Two qubits with antisymmetric exchange, and one mode with transverse coupling

With Pauli matrices X, Y, Z and an untruncated oscillator a, in units of a's quantum,
H = 1.5(Z₁ + Z₂) − 0.25(X₁Z₂ − Z₁X₂) + a†a + 0.6X₁(a + a†).
Bound the ground energy E from below, by sums of squares and by constraints on the ground state's moments.

Bounds are rounded outwards (lower ones down, upper ones up). Gaps and percentages come from the printed numbers, unless stated otherwise.

H is real. A Ritz state with up to 6 quanta gives E ≤ −3.14522554, which is S ≈ 0.104 below the uncoupled level at −3.041. Dropping the square A†A with A = 0.6X₁ + a leaves −0.36 + 1.5(Z₁ + Z₂) − 0.25(X₁Z₂ − Z₁X₂), so E ≥ −3.4014, a gap of 2.5 S.

Any other squares A†A may be dropped too, if what remains acts on the qubits alone. Letting A combine a, a† and qubit operators of the same symmetry gives −3.1497, closing 98% of that gap. Further terms in A, the best pair first, with the runners-up in brackets:
Z₁a and Z₁a†: −3.14590, 99.7% closed (in their place, the pair with Z₁Z₂a would reach about −3.14591 and that with X₁a −3.14869).

Pruned and rounded, such a certificate is H = R + Σ Qᵢⱼvᵢ†vⱼ, with Q positive semidefinite and given by its lower triangle:
v = (X₁, iY₁, Z₁Z₂, a, a†),
Q = [0.82; −0.75, 0.72; 0.11, −0.12, 0.03; 0.39, −0.21, −0.04, 0.93; 0.21, −0.21, 0.04, 0, 0.07].
Expanding reproduces H's terms with oscillators, here up to adjoints:
X₁a: 0.39 + 0.21 = 0.6
a†a: 0.93 + 0.07 = 1
iY₁a: 0.21 − 0.21 = 0
Z₁Z₂a: −0.04 + 0.04 = 0
What remains is R = −1.64 + 1.5Z₂ − 0.01X₁Z₂ + 0.25Z₁X₂, whose lowest eigenvalue gives E ≥ −3.171. This short version closes 90% of the first gap.

Allowing every A that is linear in the oscillator is the same as minimizing ⟨H⟩ over moments of degree 2 with all ⟨A†A⟩ ≥ 0, and gives −3.14542. An eigenstate also has ⟨[H, O]⟩ = 0, which that optimum violates. Of the most violated cases, these four gain most, with shares from unrounded bounds:
[H, X₂a²] = −1.2X₁X₂a − 2X₂a² + 3iY₂a² − 0.5iX₁Y₂a² has the mean −0.013. Imposed alone, it closes 26% of what is left.
[H, iY₂a²] = −1.2iX₁Y₂a + 3X₂a² − 2iY₂a² − 0.5(X₁X₂a² + Z₁Z₂a²) has the mean 0.011. Imposed alone, it closes 21% of what is left.
[H, iY₂a†a] = 0.6i(X₁Y₂a − X₁Y₂a†) + 3X₂a†a − 0.5(X₁X₂a†a + Z₁Z₂a†a) has the mean 0.0024. Imposed alone, it closes 3.4% of what is left.
[H, X₁a²] = −1.2a − 2X₁a² + 3iY₁a² + 0.5iY₁X₂a² has the mean −0.0035. Imposed alone, it closes under 1% of what is left.
A ground state has ⟨O†[H, O]⟩ ≥ 0 as well, since O cannot lower its energy. One case limits the fourth moment:
O = a²: ⟨1.2X₁a†²a + 2a†²a²⟩ ≤ 0.

In the table O runs over the products whose commutator fits the degree, and ⟨Oᵢ†[H, Oⱼ]⟩ is a positive matrix. A row keeps the bound from a subset of its constraints if that came out higher.
constraints | moments | lower bound | gap/S | time
degree 2: squares | 51 | −3.14542 | 0.0019 | 10 ms
and [H, O] | 51 | −3.145260 | 3.3e-4 | 20 ms
and O†[H, O] | 51 | −3.14522556 | 1.9e-7 | 40 ms
degree 4: squares alone | 125 | −3.14542 | 0.0019 | 40 ms
and O†[H, O] for O = a² | 125 | −3.14522654 | 9.6e-6 | 40 ms
and [H, O] | 125 | −3.14522584 | 2.9e-6 | 40 ms
and O†[H, O] | 125 | −3.14522556* | 1.9e-7 | 0.2 s
*Proved, but the solver was too inaccurate to tell whether these constraints give more.
Squares of degree 4 alone gain nothing, as their quartic terms cannot cancel. The solver's residuals are bounded with the ground state's ‖aᵏψ‖ ≤ 0.6ᵏ, which follows from taking those powers for O. Maximizing ⟨H⟩ under the last row's constraints gives E ≤ −3.1452255 with no trial state.

With ⟨H⟩ held below the Ritz bound, the sixth row encloses these moments of the equal mixture of ground states:
moment | first row's optimum (uncertified) | proved
⟨Z₁⟩ | −0.927 | [−0.9272, −0.9271]
⟨Z₂⟩ | −0.988 | [−0.9878, −0.9877]
⟨X₁Z₂⟩ | 0.227 | [0.2276, 0.2277]
⟨Z₁X₂⟩ | −0.153 | [−0.1537, −0.1536]
⟨X₁a⟩ | −0.191 | [−0.1896, −0.1895]
⟨a²⟩ | 0.114 | [0.1137, 0.1138]
⟨a†a⟩ | 0.050 | [0.0498, 0.0500]